The anatomy of a DQG certificate for aminoborane (H₂BNH₂), (8e, 8o)

The model geometry is planar C2v, with these bond lengths in Å: B–N 1.39; B–H1, B–H2 1.21; N–H3, N–H4 1.01. Angles: H1–B–N 119°, H3–N–B 123°. H is the Coulomb Hamiltonian of 8 electrons in the 8 natural orbitals of a ¹A₁ CASSCF/cc-pVDZ solution, with 4 inner orbitals (3 a₁, 1 b₂) kept full. This finite model is defined by its integrals in double precision, and its lower bounds say nothing about the continuum.

Orbitals (C2v labels; main atomic weights; outer means beyond the valence shells):
1 (a₁): σ(B–N); N 2s 57%, B 2p 21%
2 (a₁): σ(B–N, N–H); N 2p 60%, H3/H4 1s 27%
3 (b₂): σ(N–H); N 2p 60%, H3/H4 1s 38%
4 (b₁): π(B–N); N 2p 81%, B 2p 18%
5 (b₁): partly outer N p
6 (a₁): σ*(N–H); H3/H4 1s 57%, N 2p 20%
7 (b₂): σ*(N–H); H3/H4 1s 55%, N 2p 34%
8 (a₁): σ*(B–N); B 2p 33%, B 2s 23%, N 2s 21%, non-valence 11%

The determinant Φ with occupations |22220000⟩ lies at −81.4977 hartree. E is H's lowest singlet eigenvalue, in millihartree (mEh) from there, and −E will be called the correlation energy. Which spin and symmetry blocks of the D, Q and G conditions carry the lower bound, and which squares hold its slack?

Energy bounds are rounded outwards (lower ones down, upper ones up). The gaps and percentages that follow come from the printed numbers, except the channels' shares in Φ and Ψ, which are rounded to add up to 100%.

⟨H⟩ is linear in the one- and two-electron density matrices (the moments), so its minimum under conditions that every state obeys is a lower bound, here certified in interval arithmetic. The minimizing moments are called the optimum. With annihilators a, occupations n = a†a and their total N, ⟨B†B⟩ ≥ 0 for any linear combination B of monomials aa (D), a†a† (Q) or a†a (G). For aaa (T1) or a†aa (T2), the three-electron terms cancel in ⟨B†B + BB†⟩ ≥ 0. T2′ is ⟨B†B + CC†⟩ ≥ 0, where C is of type a†aa and B adds single annihilators to it. The moments are spin-invariant, and obey the sum rules ⟨X(N − 8)⟩ = ⟨XS_z⟩ = 0 for X = 1 or a†a. So the 8 electrons form 10 singlet and 18 triplet pairs, as do the 8 holes. The singlet operators are P(p,q) = (a_p↑a_q↓ + a_q↑a_p↓)/√2, P(p,p) = a_p↑a_p↓ and C(p,q) = (a†_p↑a_q↑ + a†_p↓a_q↓)/√2, and the triplets are represented by R(p,q) = a_p↑a_q↑ and M(p,q) = a†_p↑a_q↓. Each condition thus splits into a singlet and a triplet channel, which are matrices with a row for each operator.

Full CI (492 ¹A₁ functions) gives a state Ψ with the leading weights |22220000⟩ 0.957, |22202000⟩ 0.0065, |21120110⟩ 0.0052, |12211001⟩ 0.0043, |22111010⟩ 0.0040, |21211100⟩ 0.0036 and occupations 1.985, 1.979, 1.977, 1.970, 0.029, 0.022, 0.021, 0.017. Ψ proves E ≤ −109.803 and is numerically exact, so a lower bound's gap to that is its own slack. DQG gives E ≥ −121.16 in 0.1 s, a gap of 11.357 mEh, or 10% of the correlation energy.

The multipliers found write H − L = Σ w B†B, with L the bound and w ≥ 0 in mEh, up to the sum rules and the spin average. So in Φ the squares add up to −L = 121.16 mEh. These are the largest, with the leading terms of each normalized B (all such details are uncertified).
block | terms of B that annihilate Φ | its other terms | w | ⟨B†B⟩ in Φ | product
G singlet A₁ | 0.51 C(1,8) + 0.48 C(3,7) − 0.46 C(2,6) + … | −0.13 C(5,4) + 0.11 C(7,3) − 0.10 C(6,2) + 0.08 C(8,1) + 0.05 C(8,2) + … | 1661 | 0.049 | 81.4
G triplet A₁ | 0.51 M(1,8) − 0.48 M(2,6) + 0.46 M(3,7) + … | 0.07 M(5,4) − 0.06 M(7,3) + 0.05 M(6,2) − 0.04 M(8,1) − 0.02 M(8,2) + … | 798 | 0.014 | 11.2
Q singlet A₁ | 0.63 P†(1,1) + 0.44 P†(2,2) + 0.44 P†(4,4) + … | 0.06 P†(7,7) + 0.05 P†(5,5) + 0.05 P†(8,8) + 0.05 P†(6,6) | 383 | 0.012 | 4.60
D singlet A₁ | 0.54 P(7,7) + 0.51 P(6,6) + 0.47 P(5,5) + … | 0.06 P(1,1) + 0.06 P(4,4) + 0.05 P(3,3) + 0.05 P(2,2) − 0.01 P(1,2) | 306 | 0.012 | 3.67
That is 83% of the sum.

In Ψ they add up to the gap, and the bound would be exact if every B annihilated Ψ. These are the largest there.
block | terms of B that annihilate Φ | its other terms | w | ⟨B†B⟩ in Ψ | product
G singlet B₁ | 0.58 C(1,5) − 0.48 C(4,8) + 0.43 C(1,4) + … | −0.03 C(8,4) − 0.03 C(6,4) + 0.03 C(5,1) − 0.02 C(5,2) | 706 | 0.0013 | 0.918
G singlet A₁ | 0.47 C(1,8) − 0.43 C(1,2) + 0.35 C(2,6) + … | −0.17 C(1,1) + 0.12 C(2,2) + 0.10 C(3,3) − 0.05 C(4,4) + 0.03 C(6,2) + … | 752 | 0.00079 | 0.594
G singlet A₁ | 0.38 C(1,2) − 0.38 C(3,7) + 0.36 C(2,8) + … | −0.17 C(3,3) + 0.17 C(1,1) + 0.08 C(4,4) − 0.08 C(2,2) + … | 903 | 0.00062 | 0.560
G singlet B₂ | 0.50 C(1,7) + 0.41 C(3,6) − 0.36 C(6,7) + … | 0.03 C(6,3) + 0.03 C(7,1) + 0.02 C(8,3) − 0.01 C(7,2) | 725 | 0.00077 | 0.558
That is 23% of the sum.

Each channel's share of those two sums, over all its squares before rounding, and the bound without it:
channel | rows | in Φ | in Ψ | E ≥ without it | factor on the gap
D singlet | 36 | 4% | 4% | −124.09 | ×1.26
D triplet | 28 | < 1% | 3% | −121.28 | ×1.01
Q singlet | 36 | 6% | 6% | −124.90 | ×1.33
Q triplet | 28 | < 1% | 6% | −121.25 | ×1.01
G singlet | 64 | 75% | 61% | −775 | ×58.6
G triplet | 64 | 15% | 20% | −131.6 | ×1.92

Without the G singlet, the optimum violates G, for example on orbitals 3 [σ(N–H)], 4 [π(B–N)], 5 [partly outer N p] and 7 [σ*(N–H)]. Take B₁ = a†₅↓a₄↓, B₂ = a†₇↑a₃↑ and B₃ = a†₄↑a₅↑.
rounded mean of | Ψ | optimum
B₁†B₁ = n₄↓(1−n₅↓) = n₄↓ − n₄↓n₅↓ | 0.984 | 0.920
B₂†B₂ = n₃↑(1−n₇↑) = n₃↑ − n₃↑n₇↑ | 0.987 | 0.919
B₃†B₃ = (1−n₄↑)n₅↑ = n₅↑ − n₄↑n₅↑ | 0.013 | 0.080
B₁†B₂ = a†₄↓a₅↓a†₇↑a₃↑ = −a†₄↓a†₇↑a₅↓a₃↑ | −0.006 | 0.000
B₁†B₃ = a†₄↓a₅↓a†₄↑a₅↑ = a†₄↑a†₄↓a₅↓a₅↑ | −0.082 | −0.271
B₂†B₃ = a†₃↑a₇↑a†₄↑a₅↑ = −a†₃↑a†₄↑a₇↑a₅↑ | 0.025 | 0.271
For B = B₁ − B₂ + 3B₃, the last column gives ⟨B†B⟩ = 0.920 + 0.919 + 9×0.080 − 2×0.000 − 6×0.271 − 6×0.271 = −0.693, against 1.458 in Ψ.

Without the G triplet, the optimum violates G, for example on orbitals 4 [π(B–N)] and 6, 7 [σ*(N–H)]. Take B₁ = a†₄↑a₄↓, B₂ = a†₇↑a₇↓ and B₃ = a†₆↑a₆↓.
rounded mean of | Ψ | optimum
B₁†B₁ = (1−n₄↑)n₄↓ = n₄↓ − n₄↑n₄↓ | 0.0072 | 0.0048
B₂†B₂ = (1−n₇↑)n₇↓ = n₇↓ − n₇↑n₇↓ | 0.0063 | 0.0026
B₃†B₃ = (1−n₆↑)n₆↓ = n₆↓ − n₆↑n₆↓ | 0.0060 | 0.0022
B₁†B₂ = a†₄↓a₄↑a†₇↑a₇↓ = a†₄↓a†₇↑a₇↓a₄↑ | 0.0006 | 0.0030
B₁†B₃ = a†₄↓a₄↑a†₆↑a₆↓ = a†₄↓a†₆↑a₆↓a₄↑ | 0.0006 | 0.0022
B₂†B₃ = a†₇↓a₇↑a†₆↑a₆↓ = a†₆↑a†₇↓a₇↑a₆↓ | −0.0025 | −0.0022
For B = B₁ − B₂ − B₃, the last column gives ⟨B†B⟩ = 0.0048 + 0.0026 + 0.0022 − 2×0.0030 − 2×0.0022 − 2×0.0022 = −0.0052, against 0.0121 in Ψ.

Without the Q singlet, the optimum violates Q, for example on orbitals 3 [σ(N–H)], 4 [π(B–N)] and 5 [partly outer N p]. Take B₁ = a†₅↑a†₅↓, B₂ = a†₄↑a†₄↓ and B₃ = a†₃↑a†₃↓.
rounded mean of | Ψ | optimum
B₁†B₁ = (1−n₅↑)(1−n₅↓) = 1 − n₅↑ − n₅↓ + n₅↑n₅↓ | 0.978 | 0.978
B₂†B₂ = (1−n₄↑)(1−n₄↓) = 1 − n₄↑ − n₄↓ + n₄↑n₄↓ | 0.008 | 0.008
B₃†B₃ = (1−n₃↑)(1−n₃↓) = 1 − n₃↑ − n₃↓ + n₃↑n₃↓ | 0.005 | 0.005
B₁†B₂ = a₅↓a₅↑a†₄↑a†₄↓ = a†₄↑a†₄↓a₅↓a₅↑ | −0.082 | −0.095
B₁†B₃ = a₅↓a₅↑a†₃↑a†₃↓ = a†₃↑a†₃↓a₅↓a₅↑ | −0.003 | −0.014
B₂†B₃ = a₄↓a₄↑a†₃↑a†₃↓ = a†₃↑a†₃↓a₄↓a₄↑ | 0.001 | −0.008
For B = B₁ + 6B₂ + 5B₃, the last column gives ⟨B†B⟩ = 0.978 + 36×0.008 + 25×0.005 − 12×0.095 − 10×0.014 − 60×0.008 = −0.369, against 0.437 in Ψ.

Without the D singlet, the optimum violates D, for example on orbitals 4 [π(B–N)], 5 [partly outer N p] and 7 [σ*(N–H)]. Take B₁ = a₄↓a₄↑, B₂ = a₅↓a₅↑ and B₃ = a₇↓a₇↑.
rounded mean of | Ψ | optimum
B₁†B₁ = n₄↑n₄↓ | 0.9780 | 0.9783
B₂†B₂ = n₅↑n₅↓ | 0.0072 | 0.0088
B₃†B₃ = n₇↑n₇↓ | 0.0043 | 0.0045
B₁†B₂ = a†₄↑a†₄↓a₅↓a₅↑ | −0.0821 | −0.0932
B₁†B₃ = a†₄↑a†₄↓a₇↓a₇↑ | −0.0057 | −0.0125
B₂†B₃ = a†₅↑a†₅↓a₇↓a₇↑ | 0.0009 | −0.0073
For B = B₁ + 6B₂ + 5B₃, the last column gives ⟨B†B⟩ = 0.9783 + 36×0.0088 + 25×0.0045 − 12×0.0932 − 10×0.0125 − 60×0.0073 = −0.2738, against 0.3565 in Ψ.

Dropping a single symmetry block of G gives these lower bounds, and factors on the gap.
symmetry | rows | singlet | triplet
A₁ | 24 | −775 (×58.6) | −130.9 (×1.86)
A₂ | 8 | −123.01 (×1.16) | −121.17 (×1.00)
B₁ | 16 | −129.76 (×1.76) | −121.53 (×1.03)
B₂ | 16 | −131.4 (×1.90) | −122.05 (×1.08)

Adding three-index channels to DQG, one at a time:
added | rows | E ≥ | gap closed | seconds
T1 doublet | 168 | −113.36 | 69% | 0.2
T1 quartet | 56 | −119.27 | 17% | 0.1
T2′ doublet | 520 | −110.151 | 97% | 1.1
T2′ quartet | 224 | −114.06 | 63% | 0.3
all four | 968 | −110.151 | 97% | 1.5